Barta's bound for the Heisenberg model on a 14-site fragment of the simple cubic lattice

For 14 spins 1/2, H = Σ Sᵢ·Sⱼ over 21 bonds: 1–3, 1–7, 2–3, 2–9, 3–4, 3–5, 3–10, 4–11, 5–13, 6–7, 6–9, 7–8, 7–10, 8–11, 9–10, 9–12, 10–11, 10–13, 11–14, 12–13, 13–14. Bound the lowest energy E with total Sᶻ = 2, and the step from E to the lowest energy with Sᶻ = 3.

Bounds are rounded outwards (lower ones down, upper ones up) unless marked “about”. Errors and the step's range come from the printed bounds.

Rotating the sublattice {3,7,9,11,13} by π about z (Marshall) makes every exchange element −1/2, so E ≥ min Hψ/ψ for any ψ > 0 on the 2002 configurations with 5 spins down. By Lieb–Mattis the ground state has spin (9 − 5)/2 = 2, so E is its energy. If a counts antiparallel bonds, ψ = 1 has Hψ/ψ = 5.25 − a. As a is at most 21 and averages 21×2×5×9/(14×13) = 135/13, −15.75 ≤ E ≤ −5.134.

Take ψ = tᵃ with t = 1.25. Exchanging an antiparallel bond's spins adds −½t^(the change in a) to the diagonal energy. The worst configuration at each a:
a | configurations | down spins of the worst | Hψ/ψ
21 | 1 | {3,7,9,11,13} | −5.25 − ½(12t⁻⁴ + 4t⁻⁵ + 4t⁻⁷ + t⁻⁸) ≥ −8.867
17 | 12 | {3,5,7,9,11} | −3.25 − ½(t⁴ + 2t⁻² + 3t⁻³ + 8t⁻⁴ + 3t⁻⁵) ≥ −8.009
16 | 4 | {1,7,9,11,13} | −2.75 − ½(t⁵ + 5t⁻² + t⁻³ + 6t⁻⁴ + 3t⁻⁵) ≥ −7.853
15 | 36 | {2,3,7,11,12} | −2.25 − ½(2t² + 1 + t⁻¹ + 3t⁻² + 4t⁻³ + 4t⁻⁴) ≥ −7.516
14 | 44 | {3,7,9,10,11} | −1.75 − ½(t⁷ + 2 + t⁻¹ + 7t⁻² + 3t⁻³) ≥ −8.543
13 | 216 | {7,9,10,11,13} | −1.25 − ½(t⁸ + 4 + 8t⁻²) ≥ −8.791
12 | 220 | {1,3,9,10,11} | −0.75 − ½(t⁵ + t³ + t² + t + 4 + 2t⁻¹ + 2t⁻²) ≥ −8.099
11 | 384 | {2,7,9,10,11} | −0.25 − ½(t⁵ + t⁴ + t³ + t² + 4 + 3t⁻²) ≥ −7.715
10 | 448 | {2,3,9,10,11} | 0.25 − ½(2t⁵ + 2t² + 2t + 2 + t⁻¹ + t⁻²) ≥ −7.335
9 | 264 | {6,7,9,10,11} | 0.75 − ½(t⁶ + t⁵ + 3t² + 3 + t⁻²) ≥ −6.847
8 | 252 | {4,6,9,11,12} | 1.25 − ½(t⁵ + 2t⁴ + t³ + t² + t + 2) ≥ −6.101
7 | 76 | {1,3,4,5,6} | 1.75 − ½(t⁶ + 2t⁴ + t³ + 2t² + 1) ≥ −5.638
6 | 44 | {1,5,6,7,8} | 2.25 − ½(t⁷ + 2t⁴ + t³ + t² + t) ≥ −4.959
5 | 1 | {1…5} | 2.75 − ½(t⁸ + 4t⁴) ≥ −5.114
So E ≥ −8.867. Raising t worsens the row a = 13, and lowering it a = 21. Numerically, those values of a hold 8.6% and 37% of the true state's weight.

For comparison, H is the sum of the stars of 4 and 5 bonds around {3,7,9,11,13}, with the minima −(4 + 2)/4 and −(5 + 2)/4, so E ≥ −4×1.5 − 1.75 = −7.75.

The eigenvector certifies −7.40087 ≤ E ≤ −7.40086. Barta's and Rayleigh's bounds, each optimized, with parameters counted after symmetry and errors relative to that upper end:
  tᵃ (1 parameter): −8.831 (19%) and −6.958 (6.0%)
  a factor per bond and site (9 parameters): −7.733 (4.5%) and −7.200 (2.7%)
  + pairs at distance 2 (17 parameters): −7.661 (3.5%) and −7.282 (1.6%)
  + all pairs (19 parameters): −7.658 (3.5%) and −7.287 (1.5%)
Rayleigh's best t is about 1.489, and at its unrounded value Barta's bound is about −19.1.

With 4 spins down, such functions give [−6.234, −5.828]. So by them alone the step lies between −6.234 + 7.287 = 1.053 and −5.828 + 7.658 = 1.83. That sector's eigenvector certifies [−5.85923, −5.85922], and the two eigenvectors narrow the difference to [1.54163, 1.54165].